Five s and d bosons between the U(5), O(6) and SU(3) limits: the lowest L = 0 level

In the interacting boson model of a nucleus, five bosons occupy one s and five d states. With n_d the number of d bosons, d̃_m = (−1)^m d_(−m) and T_k = [d† × d̃] coupled to rank k,
H = 10 n_d − Q·Q − T₄·T₄, Q = d†s + s†d̃ − 0.2 (√7/2) T₂,
in units of the quadrupole strength. Bound E, the lowest energy with angular momentum L = 0.

After allowing for any numerical error, bounds are rounded outwards (lower ones down, upper ones up), and gaps come from the printed numbers. In the pair matrices, diagonal elements are rounded down, and the others away from zero.

Q = 0.8 Q′ + 0.2 Q″ mixes generators of O(6) and SU(3), so Q·Q = 0.8 Q′·Q′ + 0.2 Q″·Q″ − 0.28 T₂·T₂. In the labels σ of O(6) and τ of O(5), Q′·Q′ = σ(σ + 4) − τ(τ + 3), while Q″·Q″ = C/2 − 3L(L + 1)/8 with the SU(3) Casimir C = λ² + μ² + λμ + 3λ + 3μ, and T₂·T₂ = [4n_d(n_d + 5) − 4τ(τ + 3) + L(L + 1)]/14. Also T₄·T₄ = 18n_d(n_d + 5)/35 − [3τ(τ + 3) + L(L + 1)]/14. So at L = 0, H = f − 0.8 σ(σ + 4) − 0.1 C, with f = (274/35) n_d − (76/175) n_d² + (327/350) τ(τ + 3), and E is at least the sum of the parts' minima. This L allows τ = 0, 3 with n_d = τ, τ + 2, …, and f is least at n_d = 0, τ = 0. With σ ≤ 5 and C ≤ 10·13 (at λ = 10, μ = 0), E ≥ 0 − 36 − 13 ≥ −49.00. The first two parts both conserve τ, and together are tridiagonal in n_d, since σ(σ + 4) = 5·9 − P†P with P = d̃·d̃ − s². At τ = 0 the diagonal is (−20, −9.28, 1884/175) and the off-diagonal −0.8·(√200, √168), with no eigenvalue below −28.02. Next, τ = 3 has none below 0.90. So E ≥ −28.02 − 13 ≥ −41.02.

H is also a sum over 10 pairs, once one-body terms are shared among 4 partners. On the pair states (s², d²) of spin 0, (sd, d²) of spin 2 and d² of spin 4, the pair Hamiltonian, rounded so that its lowest eigenvalues can only fall, is [−2.5, −4.4722; −4.4722, −0.175], [−1.4675, 0.7484; 0.7484, 2.5664] and 3.4964, with lowest eigenvalues ≥ −5.9584, −1.6019 and 3.4964. So E ≥ 10·(−5.9584) ≥ −59.59. Fixing ⟨L·L⟩ = 0 gives −43.79. That optimum is no state, since its unrounded moments give ⟨|d†s − s†d̃|²⟩ ≈ −8.3 and ⟨T₃·T₃⟩ ≈ −1.8.

Squares of one-body operators can't be negative, so they can be subtracted from H first, as can any multiple of L·L, which vanishes in this sector. The best choice, rounded, is O₁†·O₁ + 1.79 T₃·T₃ + 0.491 L·L, with O₁ = −0.29 d†s + 0.72 s†d̃ + 0.1 (√7/2) T₂. The pair matrices become [−2.7103, −3.5384; −3.5384, 7.7], [−3.6721, 0.6679; 0.6679, −0.3381] and −3.7936, with lowest eigenvalues ≥ −3.7992, −3.801 and −3.7936. So E ≥ 10·(−3.801) ≥ −38.01. Unrounded, the bound is −38.00. Reoptimized, it falls to −39.29 without the squares of rank 2 and −38.28 without T₃·T₃, while any other one kind can be left out to these digits.

The lowest L = 0 states of the three symmetry limits, and diagonalization (30 states), give upper bounds. The relaxations' moments are uncertified.
source | bound on E | ⟨n_d⟩ | ⟨n_d²⟩ | ⟨Q·Q⟩ | ⟨T₄·T₄⟩
U(5) vibrator | ≤ −24.99 | 0 | 0 | 25.00 | 0
O(6) γ-soft rotor | ≤ −35.10 | 1.67 | 4.33 | 45.25 | 6.51
SU(3) rotor | ≤ −22.67 | 2.96 | 10.16 | 40.55 | 11.76
diagonalization | ≤ −37.30 | 1.01 | 2.39 | 43.61 | 3.80
with squares (40 ms) | ≥ −38.00 | 1.10 | 2.88 | 44.67 | 4.30
pairs and L·L (30 ms) | ≥ −43.79 | 1.21 | 6.07 | 48.90 | 7.03
So −38.00 ≤ E ≤ −37.30, with the lower bound from the unrounded squares, which aren't printed. Relative to the quadrupole energy 43.61, the gaps are 27% for the separate Casimirs, 8.5% for the tridiagonal bound, 15% for pairs with ⟨L·L⟩ fixed and 1.6% with squares.

Two lower bounds and the upper bound, for even L up to 8:
L | tridiagonal | with squares | E ≤
0 | −41.02 | −38.00 | −37.30
2 | −32.71 | −34.51 | −29.42
4 | −20.61 | −25.70 | −17.82
6 | −5.11 | −11.82 | −2.96
8 | 13.50 | 7.75 | 14.77
E(2) − E(0) lies between 4.59 and 8.58, and the ratio [E(4) − E(0)]/[E(2) − E(0)] between 2.02 and 4.25, which excludes a harmonic vibrator's 2.